Which of P, Q, G, T1 and T2 are needed: 9 electrons in 8 orbitals of the radical [CH2]B=O

The radical CH₂BO (SMILES [CH2]B=O). Bond lengths in Å: C–B 1.49; B–O 1.20; C–H5 1.08. We keep 9 electrons in 8 localized ROHF/cc-pVDZ orbitals of the doublet, and freeze the other 12. Filled in the mean field: 1 = σ(C–B), 2 = σ(C–H5), 3 = sp(O), 4 = π(B–O). Half filled: 5 = p(C). Empty: 6 = π*(B–O), 7 = σ*(C–H5), 8 = σ*(C–B).

H = Σ h_pq E_pq + ½ Σ (pq|rs)(E_pq E_rs − δ_qr E_ps), where E_pq = a_p†a_q + b_p†b_q, and a and b annihilate up and down electrons. Our bounds are for this finite model, defined by these rounded integrals, with h_pq = h_qp, (pq|rs) = (qp|rs) = (rs|pq) and all others zero. Repulsion integrals under 12 were replaced by their mean field. All energies are in millihartree.
h11 = −3763, h22 = −3340, h33 = −3743, h44 = −3488, h55 = −3065, h66 = −2897, h77 = −2434, h88 = −2690, h12 = −149, h13 = 23, h17 = −53, h18 = −133, h23 = −2, h27 = −334, h28 = −78, h38 = 104, h45 = 51, h46 = 229, h56 = −40, h78 = −65
(11|11) = 683, (11|22) = 405, (11|33) = 233, (11|44) = 290, (11|55) = 484, (11|66) = 417, (11|77) = 411, (11|88) = 615, (22|22) = 697, (22|33) = 157, (22|44) = 185, (22|55) = 455, (22|66) = 271, (22|77) = 641, (22|88) = 409, (33|33) = 872, (33|44) = 619, (33|55) = 199, (33|66) = 409, (33|77) = 155, (33|88) = 253, (44|44) = 629, (44|55) = 234, (44|66) = 451, (44|77) = 182, (44|88) = 308, (55|55) = 511, (55|66) = 328, (55|77) = 446, (55|88) = 466, (66|66) = 463, (66|77) = 267, (66|88) = 424, (77|77) = 644, (77|88) = 414, (88|88) = 600
(12|12) = 17, (15|15) = 55, (16|16) = 24, (17|17) = 21, (18|18) = 128, (25|25) = 35, (27|27) = 152, (28|28) = 18, (34|34) = 58, (36|36) = 30, (45|45) = 19, (46|46) = 104, (56|56) = 49, (57|57) = 22, (58|58) = 24, (68|68) = 34, (78|78) = 20
(11|18) = 38, (11|27) = 98, (11|28) = 27, (11|45) = 39, (11|46) = 59, (11|56) = −25, (22|12) = 25, (22|17) = 30, (22|18) = 90, (22|45) = 31, (22|46) = 21, (22|56) = −84, (33|18) = −34, (33|27) = 14, (33|38) = −43, (33|45) = −80, (33|46) = −170, (33|56) = 70, (44|18) = −47, (44|27) = 20, (44|28) = 12, (44|38) = −30, (44|45) = −66, (44|46) = −117, (44|56) = 70, (55|12) = 13, (55|18) = 88, (55|27) = 97, (55|45) = 35, (55|46) = 24, (55|56) = −78, (66|18) = −50, (66|27) = 45, (66|28) = 17, (66|38) = −13, (66|56) = 37, (77|12) = 17, (77|17) = 22, (77|18) = 97, (77|45) = 30, (77|46) = 20, (77|56) = −82, (88|18) = 35, (88|27) = 101, (88|28) = 20, (88|45) = 32, (88|46) = 53, (88|56) = −28
(12|17) = 16, (12|78) = 13, (14|15) = 14, (14|68) = −14, (15|25) = 21, (15|57) = 14, (15|58) = 21, (15|68) = −31, (16|58) = −13, (16|68) = −22, (17|78) = 16, (18|27) = 40, (18|46) = −20, (18|56) = −56, (25|26) = −14, (25|57) = 23, (27|56) = −28, (28|78) = 15, (34|35) = −13, (34|36) = −37, (38|46) = 13, (45|46) = 38, (45|56) = −15

We want the energy E of the lowest doublet to within 3. In which order should the standard conditions be added, and which make others redundant? The variational 2-RDM (two-electron reduced density matrix) lower bound, or bootstrap, is a semidefinite program. Its unknowns are the one- and two-body moments (expectation values), and it minimizes ⟨H⟩ under conditions that the true state meets. The moments that it finds, the minimizer, need not be those of any state. They can be taken real, and averaged over spin rotations and the changes of orbitals' signs that leave H unchanged. For an open shell, averaging over rotations makes the program smaller but the bound weaker. They obey the sum rules ⟨N⟩ = 9, ⟨E_pq N⟩ = 9⟨E_pq⟩ and ⟨S²⟩ = ¾. The usual conditions are ⟨O†O⟩ ≥ 0 for every O that removes two electrons (the P condition), adds two (Q) or moves one (G), and each splits into a singlet and a triplet block by the spin of O. We start with Q alone. We leave aside doublet T2, which is by far the largest block. At each step we try several further conditions, and keep the cheapest that meets the target, or else the cheapest that gains at least three quarters as much as the best.

For orbital 1, say, α1 = a1†a1, β1 = b1†b1, α1′ = 1 − α1, n1 = E11, m1 = 2 − n1, q1 = n1 − 1, S1 is its spin, and z1, s1 and d1 project on zero, single and double occupation. A configuration lists the number of electrons in each orbital. The upper bound comes from a truncated configuration-interaction (CI) trial state, here CISD (up to two electrons moved from 22221000), at −18853.710. Its main configurations, with their weights rounded down, are 22221000 96.7%, 22201200 0.83%, 20221020 0.68%, 22211100 0.33%, 02221002 0.29%, 22212000 0.26%. We build several such states with the help of full CI, which is affordable here, and pick one with a small error. Full CI also guides the search, by showing how much is left to gain. Numbers are computed in floating point unless they are called proved. Proved bounds are rounded outwards. Unproved energies and gains can be off by 1 in their last digit, as we round them so that they add up. Working uses the printed numbers, an expectation value given without working uses the unrounded moments, and a 0 may be a small number rounded.

Step 1. Q alone gives −21510.375, which leaves a gap of 2656.665. We show a few of the moments, rounded, in units of 10⁻³. We mostly pick ones that differ a lot from the trial state's, or that a test below depends on.
moment | meaning | trial state | minimizer
d7 | σ*(C–H5) doubly occupied | 7 | −2397
d8 | σ*(C–B) doubly occupied | 3 | −2185
n6 | electrons in π*(B–O) | 26 | 2000
n7n8 | electrons in σ*(C–H5) times electrons in σ*(C–B) | 1 | 9759
S7·S8 | spin correlation of σ*(C–H5) and σ*(C–B) | 0 | −1703
E72 | an electron from σ(C–H5) to σ*(C–H5) | 1 | 366
E81 | an electron from σ(C–B) to σ*(C–B) | 2 | 767
Against the trial state, the minimizer changes the terms of H that move no electrons by −1897.07. Among the others, it saves most on moving an electron from σ(C–B) to σ*(C–B) (−537.68), then an electron from σ(C–H5) to σ*(C–H5) (−188.20).

To find the numbered tests, we scan thousands of simple inequalities at the minimizer, and pick a few that it breaks, favouring short ones with a large estimated gain.

(1) An orbital that is empty or doubly occupied acts as a spin ½ (Anderson's pseudospin), which adding a pair flips. W = ¼[(n7 − 1)(n8 − 1) − (E78² + E87²)] is a product of the pseudospins of σ*(C–H5) and σ*(C–B). It is ¼ or −¾ if neither is singly occupied, and otherwise 0. So W ≤ ¼(1 − s7).
⟨¼(1 − s7) − W⟩ = ⟨¼ n8 + ½ d7 − ¼ n7n8 + ½ E87²⟩ = ¼(−1289) + ½(−2397) − ¼(9759) + ½(21) = −3950, which is impossible. The trial state gives 6.6.

(2) This tests a diagonal element of P on σ*(C–H5), with u = a7b7.
⟨u†u⟩ = ⟨α7β7⟩ = ⟨d7⟩ = −2397, which is impossible. The trial state gives 7.

Erdahl's T1 condition is ⟨O†O + OO†⟩ ≥ 0 for any sum O of products of three annihilators. The three-body terms cancel. T2 is like T1, but for products of a creator followed by two annihilators. Doublet or quartet limits O to that spin.
A condition's cost is its number of Lagrange multipliers: one for an equation or inequality, and r(r + 1)/2 for each spin block with r rows, which makes 6304 for P, Q and G. Its least eigenvalue is that of its matrix at the current minimizer, in the moments' units, with a row for each distinct product of operators. Its gain is the rise in the bound when we add it and solve again.
condition | cost | least eigenvalue | gain
singlet P | 666 | −2458 | 1943.619
triplet P | 406 | −870 | 1569.525
singlet G | 2080 | −8557 | 2603.498
triplet G | 2080 | −4266 | 2256.786
doublet T1 | 14196 | −2476 | 2463.171
quartet T1 | 1596 | −871 | 1543.809
quartet T2 | 25200 | −4275 | 2406.894
We keep singlet G, and the gap falls to 53.167.

Step 2.
moment | meaning | trial state | minimizer
d6 | π*(B–O) doubly occupied | 9 | −75
d8 | σ*(C–B) doubly occupied | 3 | 172
n6 | electrons in π*(B–O) | 26 | 312
n8 | electrons in σ*(C–B) | 10 | −207
E81² | a pair from σ(C–B) to σ*(C–B) | −106 | −323

(3) The spin of σ(C–B) can couple to σ*(C–B) only while that holds one electron, and S1·S8 is −¾ in a singlet and ¼ in a triplet. So S1·S8 ≥ −¾ s8.
⟨¾ s8 + S1·S8⟩ = ¾(−551) + (−15) ≈ −428, which is impossible. The trial state gives 1.

(4) This tests a diagonal element of T1 on π(B–O) and π*(B–O), with u = a4a6b6, writing (u,v) for ⟨u†v + vu†⟩.
(u,u) = ⟨α4α6β6 + α4′α6′β6′⟩ = ⟨½ m4 + d6 − ½ m4n6⟩ = ½(96) + (−75) − ½(115) = −84.5, which is impossible. The trial state gives 1.7.

condition | cost | least eigenvalue | gain
singlet P | 666 | −136 | 25.813
triplet P | 406 | −134 | 24.683
triplet G | 2080 | −320 | 36.280
doublet T1 | 14196 | −149 | 46.057
quartet T1 | 1596 | −134 | 29.227
quartet T2 | 25200 | −385 | 42.001
We keep triplet G, and the gap falls to 16.887.

Step 3. The unit is now 10⁻⁴.
moment | meaning | trial state | minimizer
d8 | σ*(C–B) doubly occupied | 30 | 50
s5 | p(C) singly occupied | 9927 | 9762
m1n8 | holes in σ(C–B) times electrons in σ*(C–B) | 153 | 290
S4·S5 | spin correlation of π(B–O) and p(C) | 0 | 55
E65² | a pair from p(C) to π*(B–O) | −2 | −1056

(5) X = m1 − n8, or 2 less the electrons in σ(C–B) and σ*(C–B), takes integer values, so X² ≥ X.
⟨X⟩ = ⟨m1 − n8⟩ = 213 − 128 = 85
⟨X²⟩ = ⟨m1 + n8 + 2 z1 + 2 d8 − 2 m1n8⟩ = 213 + 128 + 2(87) + 2(50) − 2(290) = 35
⟨½X(X − 1)⟩ = ½(35) − ½(85) = −25, which is impossible. The trial state gives 5.

T2′ extends T2 by letting each of its two squares add its own single annihilators, on any of the same orbitals, to O.
(6) This tests the amplitude for moving a pair from p(C) to π*(B–O) with the T2′ operators u = b6†a5b5, v = β4′a6 and w = β6a6.
(u,u) = ⟨α5β5β6′ + α5′β5′β6⟩ = ⟨½ + ½ q5 − ½ s5 − ½ q5n6⟩ = 5000 + ½(129) − ½(9762) − ½(−80) = 223.5
(v,v) = ⟨β4′α6 + β4′α6′⟩ = ⟨½ m4⟩ = ½(361) = 180.5
(w,w) = ⟨α6β6 + α6′β6⟩ = ⟨½ n6⟩ = ½(392) = 196
(u,v) = 0
(u,w) = ⟨−a6†b6†b5a5⟩ = ⟨−½ E65²⟩ = −½(−1056) = 528
(v,w) = ⟨β4′β6⟩ = ⟨¼ m4n6 − ⅓ S4·S6⟩ = ¼(606) − ⅓(−13) ≈ 156
For O = u + v − w, (O,O) = 223.5 + 180.5 + 196 + 2(0) − 2(528) − 2(156) = −768, which is impossible. The trial state gives 106.

condition | cost | least eigenvalue | gain
singlet P | 666 | −496 | 4.136
triplet P | 406 | −26 | 0.934
doublet T1 | 14196 | −511 | 12.387
quartet T1 | 1596 | −34 | 2.214
quartet T2 | 25200 | −70 | 6.613
The last addition has cut the gain of triplet P from 24.683 to 0.934. We keep doublet T1, and the gap falls to 4.500.

Step 4.
moment | meaning | trial state | minimizer
q5 | excess electrons in p(C) | 28 | 97
z1 | σ(C–B) empty | 32 | 52
m1q5 | holes in σ(C–B) times excess electrons in p(C) | −16 | 57
m2m4 | holes in σ(C–H5) times holes in π(B–O) | 0 | 91
E81E65 | electrons from σ(C–B) to σ*(C–B) and from p(C) to π*(B–O) | 539 | 649
Against the trial state, the minimizer changes the terms of H that move no electrons by +8.50. Among the others, it saves most on moving two electrons from σ(C–B) and p(C) to π*(B–O) and σ*(C–B) (−1.44), then a pair from π(B–O) to π*(B–O) (−1.44), then a pair from σ(C–B) to σ*(C–B) (−1.40).

(7) An odd number of electrons in σ(C–B), p(C) and σ*(C–B) leaves a net spin. With Y = m1 − q5 − n8 and T = S1 + S5 + S8, Y + 2Tz is odd, so its square is at least 1, and averaging over rotations gives 3Y² + 4T² ≥ 3.
⟨Y²⟩ = ⟨1 + m1 + n8 + 2 z1 − s5 + 2 d8 − 2 m1q5 − 2 m1n8 + 2 q5n8⟩ = 10000 + 143 + 108 + 2(52) − 9896 + 2(31) − 2(57) − 2(194) + 2(41) = 101
⟨T²⟩ = ⟨¾ s1 + ¾ s5 + ¾ s8 + 2 S1·S5 + 2 S1·S8 + 2 S5·S8⟩ = ¾(39) + ¾(9896) + ¾(45) + 2(−17) + 2(−22) + 2(−9) = 7389
⟨3Y² + 4T² − 3⟩ = 3(101) + 4(7389) − 30000 = −141, which is impossible. The trial state gives 58.

(8) This tests the spins and occupations of σ(C–B), p(C) and σ*(C–B) with the T2 operators u = b1†a1a5, v = b8†a5a8 and w = b7†a5a7.
(u,u) = ⟨α1β1′α5 + α1′β1α5′⟩ = ⟨½ m1 − z1 + ⅔ S1·S5⟩ = ½(143) − 52 + ⅔(−17) ≈ 8.2
(v,v) = ⟨α5α8β8′ + α5′α8′β8⟩ = ⟨½ n8 − d8 + ⅔ S5·S8⟩ = ½(108) − 31 + ⅔(−9) = 17
(w,w) = ⟨α5α7β7′ + α5′α7′β7⟩ = ⟨½ n7 − d7 + ⅔ S5·S7⟩ = ½(189) − 77 + ⅔(−16) ≈ 6.8
(u,v) = ⟨a1†b8†b1a8⟩ = ⟨−⅔ S1·S8⟩ = −⅔(−22) ≈ 14.7
(u,w) = ⟨a1†b7†b1a7⟩ = ⟨−⅔ S1·S7⟩ = −⅔(7) ≈ −4.7
(v,w) = ⟨−a7†b8†b7a8⟩ = ⟨⅔ S7·S8⟩ = ⅔(0) = 0
For O = 5u − 4v + 2w, (O,O) = 25(8.2) + 16(17) + 4(6.8) − 40(14.7) + 20(−4.7) − 16(0) ≈ −178, which is impossible. The trial state gives 202.

condition | cost | least eigenvalue | gain
singlet P | 666 | −9.0 | 0.208
triplet P | 406 | −3.2 | 0.033
quartet T1 | 1596 | −9.9 | 0.168
quartet T2 | 25200 | −13 | 0.735
We keep quartet T2, and the gap falls to 3.765.

Step 5.
moment | meaning | trial state | minimizer
q5 | excess electrons in p(C) | 28 | 98
m2m4 | holes in σ(C–H5) times holes in π(B–O) | 0 | 99
E81² | a pair from σ(C–B) to σ*(C–B) | −1064 | −1165
E87² | a pair from σ*(C–H5) to σ*(C–B) | 19 | 31
E81E65 | electrons from σ(C–B) to σ*(C–B) and from p(C) to π*(B–O) | 539 | 675

(9) This tests the amplitude for moving a pair from σ(C–B) to σ*(C–B) with the P operators u = a8b8, v = a7b7 and w = a1b1.
⟨u†u⟩ = ⟨α8β8⟩ = ⟨d8⟩ = 30
⟨v†v⟩ = ⟨α7β7⟩ = ⟨d7⟩ = 73
⟨w†w⟩ = ⟨α1β1⟩ = ⟨1 − m1 + z1⟩ = 10000 − 142 + 46 = 9904
⟨u†v⟩ = ⟨a8†b8†b7a7⟩ = ⟨½ E87²⟩ = ½(31) = 15.5
⟨u†w⟩ = ⟨a8†b8†b1a1⟩ = ⟨½ E81²⟩ = ½(−1165) = −582.5
⟨v†w⟩ = ⟨a7†b7†b1a1⟩ = ⟨½ E71²⟩ = ½(−250) = −125
For O = 18u − 2v + w, ⟨O†O⟩ = 324(30) + 4(73) + 9904 − 72(15.5) + 36(−582.5) − 4(−125) = −1670, which is impossible. The trial state gives 344.

condition | cost | least eigenvalue | gain
singlet P | 666 | −7.3 | 0.287
triplet P | 406 | −2.3 | 0.029
quartet T1 | 1596 | −2.3 | 0.017
The last addition has raised the gain of singlet P from 0.208 to 0.287. We keep singlet P, and the gap falls to 3.478.

We stop here, at our limit of five steps.

The bound falls short of the target.

We are left with singlet Q, triplet Q, singlet G, triplet G, doublet T1, quartet T2 and singlet P, which cost 45294 and leave 3.478. For comparison, P, Q and G leave 12.068, and all nine blocks leave 3.471. Adding all of T2′ to those, at a cost of 164856, would leave 1.247.

For the member of the multiplet with Sz = S, which S₊ annihilates, instead of the average over rotations, P, Q and G alone would cost 18200 and leave an energy gap of 5.403.

For the conditions that we kept, the Lagrange multipliers write H as a constant plus terms with nonnegative expectation values (a sum-of-squares certificate, too long to print). Rounding them and the trial state, checking in exact arithmetic and rounding the result outwards proves −18857.188 ≤ E ≤ −18853.709.
Evaluating the certificate in the trial state shows where the remaining gap is, rounded so as to add up: 0.330 in singlet Q, 0.048 in triplet Q, 1.188 in singlet G, 0.143 in triplet G, 1.113 in doublet T1, 0.486 in quartet T2 and 0.170 in singlet P. Full CI gives −18854.753, so 1.043 of the gap is the trial state's own error.